A two-dimensional donor in a disc with a magnetic field: Temple and Lehmann bounds

In effective atomic units, H = ½(−i∇ + A)² − 1/r acts in the 2D continuum region r < 4, with ψ = 0 at r = 4. The vector potential A_φ = 0.05r describes a uniform field B = 0.1. States go as e^(imφ). Enclose E, the lowest level with m = −1. Levels are counted within that sector.

Bounds, including intermediate ones, are rounded outwards (lower ones down, upper ones up). Gaps and percentages come from the printed numbers.

If E < ρ ≤ E₂, the second level, then (H − E)(H − ρ) ≥ 0. That gives Temple's E ≥ ⟨H⟩ − variance/(ρ − ⟨H⟩) whenever ⟨H⟩ < ρ. Here ½(m/r + A_φ)² = 0.5/r² − 0.05 + 0.00125r². The terms −0.05 + 0.00125r² are at least −0.05. Removing the wall at r = 4 lowers every level, to the Coulomb level n = 1 + 3/2 = 5/2, so E₂ ≥ −1²/(2·2.5²) − 0.05 = −0.1300. A share 0.38 of the kinetic energy holds −1/r above its level n = 3/2, −(2/9)/0.38. The other 0.62 sees the empty cavity, whose second level exceeds 1.538, so E₂ ≥ 0.62·1.538 − (2/9)/0.38 − 0.05 ≥ 0.3187. The tangent 1/r ≤ (3/8)/r² + 2/3 turns the empty cavity's Bessel order 1 into 1/2. That function's second positive zero exceeds 6.283, so E₂ ≥ 6.283²/32 − 2/3 − 0.05 ≥ 0.5169. Rounding down, take ρ = 0.51.

Put r = 4x and write the radial function as r f(x). On 0 < x < 1,
  Hf = [−25x f″ − 75f′ − (200 + 40x − 16x³)f]/(800x).
The measure is x³ dx, and f needs f(1) = 0. The first three basis functions are
  f₁ = 1 − x,  Hf₁ = −(5/32)/x + 1/5 + (1/20)x + (1/50)x² − (1/50)x³
  f₂ = x − x²,  Hf₂ = −(3/32)/x + (1/5)x + (1/20)x² + (1/50)x³ − (1/50)x⁴
  f₃ = x² − x³,  Hf₃ = −1/4 + (7/32)x + (1/5)x² + (1/20)x³ + (1/50)x⁴ − (1/50)x⁵
i, j | ⟨fᵢ, fⱼ⟩ | ⟨fᵢ, Hfⱼ⟩ | ⟨Hfᵢ, Hfⱼ⟩
1, 1 | 1/60 | −83/67200 | 767323/403200000
1, 2 | 1/105 | 1/8064 | 9989659/4435200000
2, 2 | 1/168 | 1031/1008000 | 4472891/1478400000
1, 3 | 1/168 | 253/504000 | 1001201/422400000
2, 3 | 1/252 | 2183/1848000 | ≈0.00346272664
3, 3 | 1/360 | 9739/7392000 | 1955903/461260800

Alone, f₁ has ⟨H⟩ = −83/1120 ≈ −0.0741 and variance 0.1087. Subtracting 0.1087/0.5841 ≈ 0.1861 gives E ≥ −0.261.
The 2×2 secular equation 432000ε² − 372540ε − 64961 = 0 has roots −0.14872 and 1.0111 (rounded up), so E ≤ −0.14872. Lehmann's vector, which maximizes the Temple bound, is near
  f = 3f₁ − 2f₂ = 3 − 5x + 2x²,
  Hf = −(9/32)/x + 3/5 − (1/4)x − (1/25)x² − (1/10)x³ + (1/25)x⁴,
with ⟨H⟩ = −8581/60000 ≈ −0.14302 and variance 0.01653. Subtracting 0.01653/0.6530 ≈ 0.02531 gives E ≥ −0.1684.
The 3×3 secular equation ε³ − 3.68432ε² + 1.88051ε + 0.383173 ≈ 0 has roots −0.15482, 0.81964 and 3.0196 (rounded up), so E ≤ −0.15482. Lehmann's vector is near
  f = 5f₁ − 7f₂ + 3f₃ = 5 − 12x + 10x² − 3x³,
  Hf = −(1/8)/x + 1/4 − (79/160)x + (7/20)x² − (9/100)x³ + (1/5)x⁴ − (3/50)x⁵,
with ⟨H⟩ = −89717/580800 ≈ −0.15447 and variance 0.001565. Subtracting 0.001565/0.6645 ≈ 0.00236 gives E ≥ −0.15683.

More polynomials close the gap, which is given relative to Δ = E₂ − E ≈ 0.968:
functions | Ritz upper | Temple with Ritz's vector | Lehmann lower | gap/Δ | seconds
1 | −0.07 | −0.27 | −0.27 | 0.21 | 0.001
2 | −0.148 | −0.186 | −0.169 | 0.022 | 0.002
3 | −0.1548 | −0.1576 | −0.1567 | 0.0020 | 0.003
4 | −0.155026 | −0.155115 | −0.155080 | 5.6e-5 | 0.004
6 | −0.155029793 | −0.155029818 | −0.155029807 | 1.4e-8 | 0.008

The lower bound that each floor gives, with three functions (the last is min Hψ/ψ for a polynomial with one node):
floor | ρ | Lehmann
free atom | −0.13 | −0.20999
shared kinetic energy | 0.3187 | −0.15756
inverse-square tangent | 0.5169 | −0.15667
local energy | 0.812 | −0.15544
At ρ = 0.51, raising the lower bound from −0.1567 to −0.155029807 closes 88% of the 3-function gap.

The sector's lowest level of H + g/r is concave in g, with slope ⟨1/r⟩. Local-energy bounds put it above −0.0916 at g = 0.1, above −0.2205 at g = −0.1 and below −0.1550 at g = 0. The two chords give 0.634 ≤ ⟨1/r⟩ ≤ 0.655.